Two fermions and an impurity in a one-dimensional trap

Two identical fermions A of mass 1 and an atom B of mass 4 move on a continuous line, each in a harmonic trap with ħ = ω = 1. Pairs repel by gδ(x − x′), with g(AB) = 2. E is the third level of even parity of the internal motion, without the centre of mass's ½.

Bounds are rounded outwards (lower ones down, upper ones up). Gaps come from the printed numbers.

In mass-scaled coordinates this is a plane oscillator, where a pair of reduced mass μ makes a δ line of strength γ = g√μ: 2√(4/5) = 1.7889 for AB. Each ordering fills a wedge of angle φ, with cos²φ = (1/2) × (4/5)/1² = 2/5 (50.768°) for AAB and cos²φ = (4/5) × (4/5)/4² = 1/25 (78.463°) for ABA. Free levels are 3, 5, 5, 7, 7, 7, 9, 9, …, and hard cores on all three pairs give 3 + 180°/50.768° in AAB, so 5 ≤ E ≤ 6.546.

In the free states with (3, 1) and (1, 3) quanta along and across AA, √π V = 2 × 1.7889 × [[39/125, 36/125], [36/125, 54/125]] ≈ [[1.116, 1.030], [1.030, 1.546]], with eigenvalues 0.279 and 2.383, so first order estimates 5 + 2.383/√π = 6.344.

Weinstein weakens each line by letting it act on only n Hermite modes. With G their free resolvent, each negative eigenvalue of 1/γ + G(ε) is a level lifted above ε. Take ε = 5.27 and the mode exp(−x²/2), which leaves 4.77 for the motion across. On one line G = Γ(−2.135)/2Γ(−1.635) = −0.7151. Between lines √π G = Σⱼ C(2j, j) 4⁻ʲ cos²ʲφ/(2j + 1 − ε):
AB and the other AB: −1/4.27 − (1/50)/2.27 − (3/5000)/0.27 + 2.00×10⁻⁵/1.73 + 7.00×10⁻⁷/3.73 + …, so the whole series gives G = −0.1383.
On the normalized difference of the AB modes, 1/γ + G = 0.5590 − 0.7151 + 0.1383 ≈ −0.018. Of three free levels under 5.27, two can stay, so E ≥ 5.27. At 5.32, 0.111 lifts zero of three, too few.

Rayleigh–Ritz with polynomials in each wedge's polar coordinates gives upper bounds. Gaps are relative to the shift from 5, about 0.816.
n | trial functions | lower | upper | gap | time
1 | hard cores | 5.27 | 6.55 | 157% | 40 ms
2 | hard cores | 5.32 | 6.55 | 151% | 50 ms
4 | 36 | 5.8155 | 5.8231 | 0.93% | 50 ms
8 | 78 | 5.816044 | 5.816057 | 0.0016% | 60 ms
16 | 170 | 5.81605599 | 5.81605670 | 8.7×10⁻⁵% | 90 ms
So 5.81605599 ≤ E ≤ 5.81605670.

The same methods enclose the other low levels of this symmetry.
level | free | bounds (lower at n = 8) | all cores hard
lowest | 3 | [3.873482, 3.873486] | 1 + 180°/50.768° ≈ 4.546 in AAB
second | 5 | [5.152950, 5.152952] | 1 + 360°/78.463° ≈ 5.588 in ABA
fourth | 7 | [7.133473, 7.133476] | 3 + 360°/78.463° ≈ 7.588 in ABA
fifth | 7 | [7.475662, 7.475664] | 1 + 360°/50.768° ≈ 8.091 in AAB
sixth | 7 | [7.773854, 7.773896] | 5 + 180°/50.768° ≈ 8.546 in AAB

Scaling all couplings:
g(AB) | lower at n = 16 | upper
0.2 | 5.1271918 | 5.1271919
1 | 5.5151598 | 5.5151601
4 | 6.1191090 | 6.1191106
20 | 6.4631791 | 6.4631809